A moment bootstrap for the extended Hubbard model on the face-centred cubic lattice at n = 1

Spin-½ electrons move on an infinite three-dimensional lattice. The bond vectors, in the lattice basis, are (1,0,0), (0,1,0), (0,0,1), (1,0,−1), (1,−1,0), (0,1,−1). Each site has twelve bonds.

  H = Σ_bonds [−t T_ij + V q_i q_j] + Σ_sites (U/2) q_i²,

with T_ij = Σ_σ (c†_iσ c_jσ + h.c.) and q_i = n_i − 1. Here t = 1, V = 3 and U = 2. There is n = 1 electron per site, and e is the ground-state energy per site. Which families of operators raise the lower bound on e most?

Bounds on e are rounded outwards (lower ones down, upper ones up). Gaps and percentages come from the rounded bounds.

For any operators O_a, the matrix ⟨O_a† O_b⟩ is positive semidefinite. The expectation values (moments) of a ground state averaged over the symmetries of H obey this. So the least energy of all symmetric moments that do, and that have the given density, is a lower bound, which a sum of squares certifies. Sites are named by position, so 100 is the site at (1,0,0). The equation of motion
  [c↑(111), H] = −[c↑(011) + c↑(012) + c↑(021) + c↑(101) + c↑(102) + c↑(110) + c↑(112) + c↑(120) + c↑(121) + c↑(201) + c↑(210) + c↑(211)] + 2(n↓(111) − ½) c↑(111) + 3 [q(011) + q(012) + q(021) + q(101) + q(102) + q(110) + q(112) + q(120) + q(121) + q(201) + q(210) + q(211)] c↑(111)
suggests which O to try.

Positive density matrices on single bonds, kept throughout, give e ≥ −23.2055. At that optimum the amplitudes g = ⟨c†_i↑ c_j↑⟩ around a site have Σg² = 12 × 0.408² ≈ 1.998, above Pauli's limit ⟨n↑⟩(1 − ⟨n↑⟩) = 0.500 × 0.500 ≈ 0.250. Operators are taken from windows: those of radius 0 and 1, counted in bonds, around the sites 001 010 011 100 101 110 hold 6 and 38 sites. Taking as O every c_i and c†_i in the largest window gives −19.6616. That optimum has Σg² = 12 × 0.1215² ≈ 0.177. The site is empty, spin up, spin down or doubly occupied with probabilities 0.4925, 0.0075, 0.0075 and 0.4925, for which Cauchy–Schwarz allows 0.0075(√0.4925 + √0.4925)² ≈ 0.015, so no state has these moments. Adding b_iσ = (2n_i,−σ − 1)c_iσ gives −17.5494.

Upper bounds come from trial states. Uncorrelated sites, filled at random so as to minimize just the on-site terms, have energy 0. A Hartree–Fock state in a doubled cell (densities that differ by up to 1.92 on equivalent sites) gives e ≤ −5.3986. Separate rods holding 13/24 of the bonds, in matrix-product states of bond dimension 50, give e ≤ −3.1744. A gap is the distance from a lower bound to −5.3986, relative to the energy 5.3986 gained over the uncorrelated sites.

Each round now tries every remaining family and keeps the best. One-site operators fill the window of radius 1, and the others that of radius 0, which has 12 bonds. Here a pair i, j is a bond; a triple i, j, k is any three connected sites; l is two bonds from i; S is the spin. Adjoints and all spin components are included. The 4-site ρ is the density matrix of the sites 000 001 010 100. A ground state also has ⟨[H, O]⟩ = 0, which is tried for number-conserving O of low degree whose equation needs no new moments. Each entry is the rise of the rounded lower bound, in percent of the distance 12.1508 from −17.5494 to the upper bound, and 0 stands for anything under 0.05.
family | new moments at first | round 1 | round 2 | round 3 | round 4
{n_i, n_i², S_i, c†_i c_j} | 80 | 92.3 | kept | kept | kept
{c_i c_i, c_i c_j} | 28 | 4.5 | 0.4 | 0.1 | 0
q_i c_j | 47 | 75.1 | 0.9 | 0.3 | 0.3
S_i c_j | 49 | 0 | 0.3 | 0.1 | 0.1
c†_i c_j c_j | 48 | 0.1 | 0.5 | 0.5 | kept
S_i b_j | 49 | 0 | 0.1 | 0 | 0
q_i b_j | 47 | 71.6 | 0.2 | 0.1 | 0.1
c†_i c_j c_k | 266 | 0 | 1.4 | kept | kept
S_i c_l | 20 | 0 | 0 | 0 | 0
S_i S_l | 4 | 0 | 0 | 0 | 0
4-site ρ | 69 | 90.9 | 0.3 | 0.2 | 0
⟨[H, O]⟩ = 0 | 0 | no equations | no equations | no equations | no equations
Once {n_i, n_i², S_i, c†_i c_j} is in, the gain from c†_i c_j c_k grows from 0% to 1.4%. Most of what 4-site ρ offered in round 1 is also supplied by {n_i, n_i², S_i, c†_i c_j}. Most of what q_i c_j offered in round 1 is also supplied by {n_i, n_i², S_i, c†_i c_j}.

In the ladder each row adds to those above it. The last columns are some uncertified means at one optimum. Sums and limits use their unrounded values.
added | moments | largest matrix | seconds for this solve alone | lower bound | gap | q_i² | T_ij | q_i q_j | S_i·S_j | Σg² | its Cauchy–Schwarz limit
bonds only | 10 | 4 | <0.1 | −23.2055 | 330% | 0.789 | 1.632 | −0.789 | −0.158 | 1.998 | 0.166
c_i | 20 | 38 | <0.1 | −19.6616 | 264% | 0.985 | 0.486 | −0.985 | −0.011 | 0.177 | 0.015
b_i | 40 | 76 | 0.1 | −17.5494 | 225% | 0.971 | 0.173 | −0.971 | −0.009 | 0.022 | 0.028
{n_i, n_i², S_i, c†_i c_j} | 120 | 101 | 0.3 | −6.3373 | 17% | 0.861 | 0.365 | −0.278 | −0.011 | 0.100 | 0.120
c†_i c_j c_k | 368 | 196 | 5 | −6.1683 | 14% | 0.884 | 0.333 | −0.281 | −0.007 | 0.083 | 0.103
c†_i c_j c_j | 408 | 220 | 7 | −6.1065 | 13% | 0.883 | 0.325 | −0.280 | −0.014 | 0.079 | 0.103
q_i c_j | 437 | 244 | 10 | −6.0664 | 12% | 0.885 | 0.317 | −0.281 | −0.014 | 0.075 | 0.102
all the others at once | 729 | 322 | 21 | −6.0172 | 11% | 0.882 | 0.310 | −0.280 | −0.009 | 0.072 | 0.104
A spin with twelve neighbours has Σ_j S_i·S_j ≥ −3.5. In the row 'c_i', a site holds a spin with probability 0.015, which allows −0.053, yet the sum is −0.135. The later rows respect this to 0.01.

From the bound −6.0664 after round 4, leaving out {n_i, n_i², S_i, c†_i c_j} costs 2.0945; c_i costs 0.4302; b_i costs 0.3010; c†_i c_j c_k costs 0.1405; c†_i c_j c_j costs 0.0605; q_i c_j costs 0.0401.

The gap 0.6186 of the best bound splits among the terms of H by the difference of their uncertified means:
term | coefficient per site | mean in the bound | in the best trial state | part of the gap
q_i² | 1 | 0.8822 | 0.9620 | 0.080
T_ij | −6 | 0.3100 | 0.1268 | 1.099
q_i q_j | 18 | −0.2800 | −0.3111 | −0.560

Result: −6.0172 ≤ e ≤ −5.3986, a gap of 11%.